Replacing the long-range repulsion in an acyclic C₁₂H₁₄ non-Kekulé diradical by a short-range lower bound

The molecule is C₁₂H₁₄, with the SMILES [CH2]C(=C)C=CC=CC=CC([CH2])=C. Its 12 carbons, numbered in that order, have one π orbital each, and the 11 bonds are 1–2–3, 4–5–…–11, 2–4 and 10–12. The Hamiltonian is H = −t Σ hᵢⱼ + U Σ nᵢ↑nᵢ↓ + Σ Vᵢⱼ(nᵢ − 1)(nⱼ − 1), where hᵢⱼ = Σσ (c†ᵢσ cⱼσ + h.c.) hops along a bond. Here t = 2.4 eV and U = 11.13 eV. The geometry is idealized as flat, with bonds of 1.4 Å and 120° angles; 1–2–4–5, 2–4–5–6, 4–5–6–7, 5–6–7–8, 6–7–8–9, 7–8–9–10 and 8–9–10–12 are trans. The last sum has each pair of atoms once. At r Å apart, Vᵢⱼ is the Mataga–Nishimoto form U/(1 + Ur/14.4) rounded to 0.01 eV, which at the shortest distances gives 5.35 eV at 1.40 Å, 3.87 eV at 2.425 Å and 3.52 eV at 2.80 Å.

E₀ is the lowest energy of this finite Pariser–Parr–Pople model with 12 π electrons. How much of the repulsion can a short-range model keep, while staying below it as an operator?

Bounds are rounded outwards (lower ones down, upper ones up), and the uniform repulsion W is rounded down. Errors come from the printed numbers.

Up to one-body terms the repulsion is ½Σᵢⱼ Vᵢⱼnᵢnⱼ, with Vᵢᵢ = U. Its rows for inequivalent atoms are:
atom 1: 11.13, 5.35, 3.87, 3.87, 2.88, 2.34, 1.95, 1.68, 1.47, 1.31, 1.30, 1.18
atom 2: 5.35, 11.13, 5.35, 5.35, 3.87, 2.88, 2.34, 1.95, 1.68, 1.47, 1.43, 1.31
atom 3: 3.87, 5.35, 11.13, 3.87, 3.52, 2.62, 2.27, 1.87, 1.65, 1.43, 1.37, 1.30
atom 4: 3.87, 5.35, 3.87, 11.13, 5.35, 3.87, 2.88, 2.34, 1.95, 1.68, 1.65, 1.47
atom 5: 2.88, 3.87, 3.52, 5.35, 11.13, 5.35, 3.87, 2.88, 2.34, 1.95, 1.87, 1.68
atom 6: 2.34, 2.88, 2.62, 3.87, 5.35, 11.13, 5.35, 3.87, 2.88, 2.34, 2.27, 1.95

Put xᵢ = nᵢ − 1, so that Σxᵢ = 0; all eigenvalues below are on such neutral vectors. If V − W is positive semidefinite on them, dropping ½x·(V − W)x can only lower the energy. This is Onsager's argument, and it leaves the repulsion W and a one-body potential. The simpler model's ground state, tried in the full H, also gives an upper bound. A uniform on-site W can be as large as V's least eigenvalue, 4.777 eV, whose charge pattern is (0.15, −0.46, 0.21, 0.34, −0.27, 0.17, −0.17, 0.27, −0.34, 0.46, −0.21, −0.15). With W = 4.77 eV, the dropped term's mean in H's numerical ground state is spread over V's eigenvectors as follows.

eigenvalue v | ⟨x²⟩ along it | ½(v − 4.77)⟨x²⟩
4.777 | 0.5145 | 0.002
4.812 | 0.5007 | 0.011
5.050 | 0.4761 | 0.067
5.387 | 0.4061 | 0.125
5.974 | 0.3781 | 0.228
7.089 | 0.2070 | 0.240
7.228 | 0.1946 | 0.239
7.309 | 0.1978 | 0.251
8.911 | 0.1284 | 0.266
12.857 | 0.0689 | 0.279
20.559 | 0.0245 | 0.193

A small semidefinite program then chooses, for each of three ranges, a W that is positive semidefinite on neutral vectors and makes that mean nearly least, and V − W ⪰ 0 is checked exactly after rounding. The table has one entry of each symmetry class where some W isn't 0.

atom or pair | V | W on-site | W up to one bond | W up to two bonds
1 | 11.13 | 7.20 | 6.51 | 9.10
2 | 11.13 | 3.65 | 6.46 | 7.95
3 | 11.13 | 6.44 | 7.28 | 7.96
4 | 11.13 | 5.55 | 6.18 | 7.21
5 | 11.13 | 4.28 | 5.57 | 6.46
6 | 11.13 | 5.03 | 5.96 | 7.25
1–2 | 5.35 | 0 | 1.00 | 2.85
2–3 | 5.35 | 0 | 1.15 | 2.31
2–4 | 5.35 | 0 | 0.96 | 1.92
4–5 | 5.35 | 0 | 0.61 | 1.15
5–6 | 5.35 | 0 | 0.63 | 1.43
6–7 | 5.35 | 0 | 0.70 | 1.75
1–3 | 3.87 | 0 | 0 | 1.48
1–4 | 3.87 | 0 | 0 | 1.14
2–5 | 3.87 | 0 | 0 | 0.24
3–4 | 3.87 | 0 | 0 | 0.54
4–6 | 3.87 | 0 | 0 | 0.47
5–7 | 3.87 | 0 | 0 | 0.43

Each interacting model's energy is certified by Barta's inequality in Lieb's cone of spin-reflection-positive states, in about 9.5 s. The best determinant found, which breaks spin symmetry with |n↑ − n↓| up to 0.79, gives −17.579 eV, which is 1.861 eV above the last row's upper bound. Errors are measured from that bound, as shares of this correlation energy.

W | largest eigenvalue of V − W | dropped term's mean in H's state | Σ⟨nᵢ↑nᵢ↓⟩ in the simpler model | E₀ ≥ | E₀ ≤ | lower bound's error
none (Hartree) | 20.56 | 9.286 | degenerate | −32.443 | – | 699%
uniform on-site | 15.79 | 1.901 | 1.81 | −21.611 | −19.095 | 117%
on-site | 15.30 | 1.432 | 1.73 | −21.066 | −19.187 | 87%
up to one bond | 12.42 | 0.773 | 1.66 | −20.286 | −19.351 | 45%
up to two bonds | 7.89 | 0.328 | 1.59 | −19.785 | −19.421 | 19%
all of V | 0.00 | 0.000 | 1.55 | −19.441 | −19.440 | –

Cutting V off in the fluctuations x, while keeping the one-body potential, isn't safe. Taking U alone or U and the bonds' Vᵢⱼ as W leaves least eigenvalues of −6.35 and −7.75 eV in V − W, and gives energies of about −13.324 and −19.367 eV, both above E₀.